A Delsarte–Yudin test of the 3-element subsets of 9 objects as a ground state of −ln r on S⁷

N = 84 classical particles lie on the unit sphere in ℝ⁸, and r is the chord between two. The energy E sums −ln r over all 3486 pairs, and E₀ is its minimum. The candidate is the vectors in ℝ⁹ with 3 entries 6 and 6 entries −3, normalized, in the hyperplane of zero sum.

Bounds are rounded outwards (lower ones down, upper ones up). Unlike other decimals, differences from a bound (also as percentages) use its printed value.

Each has squared length 162. Moving j of the positive entries, in C(3, j) C(6, j) ways, lowers the dot product by 81j, so the inner product of the unit vectors is 1 − (1/2)j.

With t = x·y = 1 − r²/2, a pair has f(t) = −½ ln(2 − 2t). The zonal polynomials of S⁷ are P₁ = t, P₂ = (8t² − 1)/7, P₃ = (10t³ − 3t)/7, P₄ = (40t⁴ − 20t² + 1)/21, P₅ = (56t⁵ − 40t³ + 5t)/21, P₆ = (896t⁶ − 840t⁴ + 180t² − 5)/231, … Decimals are calculated from unrounded values, and then rounded.
t | partners n | f | P₂ | P₃ | P₄ | P₅
−1/2 | 20 | −0.5493061 | 1/7 | 1/28 | −1/14 | 1/28
0 | 45 | −0.3465736 | −1/7 | 0 | 1/21 | 0
1/2 | 18 | 0 | 1/7 | −1/28 | −1/14 | −1/28
So E/N = ½ Σ n f = −13.29097. The candidate's structure factors S_k = 1 + Σ n P_k are S₁ = 0, S₂ = 0, S₃ = 15/14, S₄ = 3/7, S₅ = 15/14, S₆ = 3/11, so it's a 2-design. Any configuration's S_k are sums of squares, and for h = Σ c_k P_k,
2E/N = 84c₀ − h(1) + Σ n (f − h) + Σ_(k≥1) c_k S_k.
A bound needs h ≤ f and c₁, c₂, … ≥ 0.

Interpolating f at its own −1/2, −1/2, 0, 0, 1/2, 1/2 gives Newton coefficients −0.5493061, 0.3333333, 0.1442635, 0.08961247, 0.1076121, 0.1499859, and h = −0.309472 + 0.5666667 P₁ + 0.2916667 P₂ + 0.1868026 P₃ + 0.09586765 P₄ + 0.0562447 P₅. It proves E₀/N ≥ −13.442, and misses the candidate by (c₃S₃ + c₄S₄ + c₅S₅)/2 ≈ 0.151.

In an ideal 5-design, the 83 partners would have Σt = −1, Σt² = 19/2, Σt³ = −1, Σt⁴ = 43/20, Σt⁵ = −1. Gauss quadrature puts them at the roots of 100t³ + 70t² − 16t − 7, that is at −0.7904, −0.2558, 0.3462, with weights 3.69, 42.43, 36.88. Let h touch f nearby. The divided differences of f at −2/3, −2/3, −1/3, −1/3, 1/3, 1/3 are
order 0: −0.6019864, −0.6019864, −0.4904146, −0.4904146, −0.143841, −0.143841
order 1: 0.3, 0.3347153, 0.375, 0.5198604, 0.75
order 2: 0.104146, 0.120854, 0.2172906, 0.3452094
order 3: 0.05012411, 0.09643656, 0.1918783
order 4: 0.04631244, 0.09544171
order 5: 0.04912926
Newton's products expand as
t + 2/3 = 2/3 + P₁
(t + 2/3)² = 41/72 + (4/3) P₁ + (7/8) P₂
(t + 2/3)²(t + 1/3) = 77/216 + (107/90) P₁ + (35/24) P₂ + (7/10) P₃
(t + 2/3)²(t + 1/3)² = 1733/6480 + (47/45) P₁ + (245/144) P₂ + (7/5) P₃ + (21/40) P₄
(t + 2/3)²(t + 1/3)²(t − 1/3) = 161/3888 + (841/3240) P₁ + (301/432) P₂ + (47/45) P₃ + (7/8) P₄ + (3/8) P₅
So h = −0.3103926 + 0.5595765 P₁ + 0.2772521 P₂ + 0.1512371 P₃ + 0.06730214 P₄ + 0.01842347 P₅. The slack f − h = (t + 2/3)²(t + 1/3)²(t − 1/3)² f⁽⁶⁾(ξ)/720 is nonnegative, like every derivative of f. Hence E₀/N ≥ (84c₀ − h(1))/2 ≈ (84 × (−0.3103926) − 0.7633987)/2, and
−13.419 ≤ E₀/N ≤ −13.290.

These bounds differ by 0.129, which is 26% of the 0.495 saved over random positions. Of the slack, 0.1% comes from t = −1/2, 3.9% from t = 0, 13.2% from t = 1/2, 63.7% from S₃, 11.3% from S₄ and 7.8% from S₅. The candidate is not a ground state: numerical descent reaches a verified E/N ≤ −13.412, which is below the candidate's E/N by 0.121, or 94% of the gap. So −13.419 ≤ E₀/N ≤ −13.412.

Lower degrees give −14.7 (degree 1, contacts at −0.012), −13.86 (degree 2, contacts at −1, 0.104), −13.47 (degree 3, contacts at −0.387, 0.293) and −13.43 (degree 4, contacts at −1, −0.299, 0.334).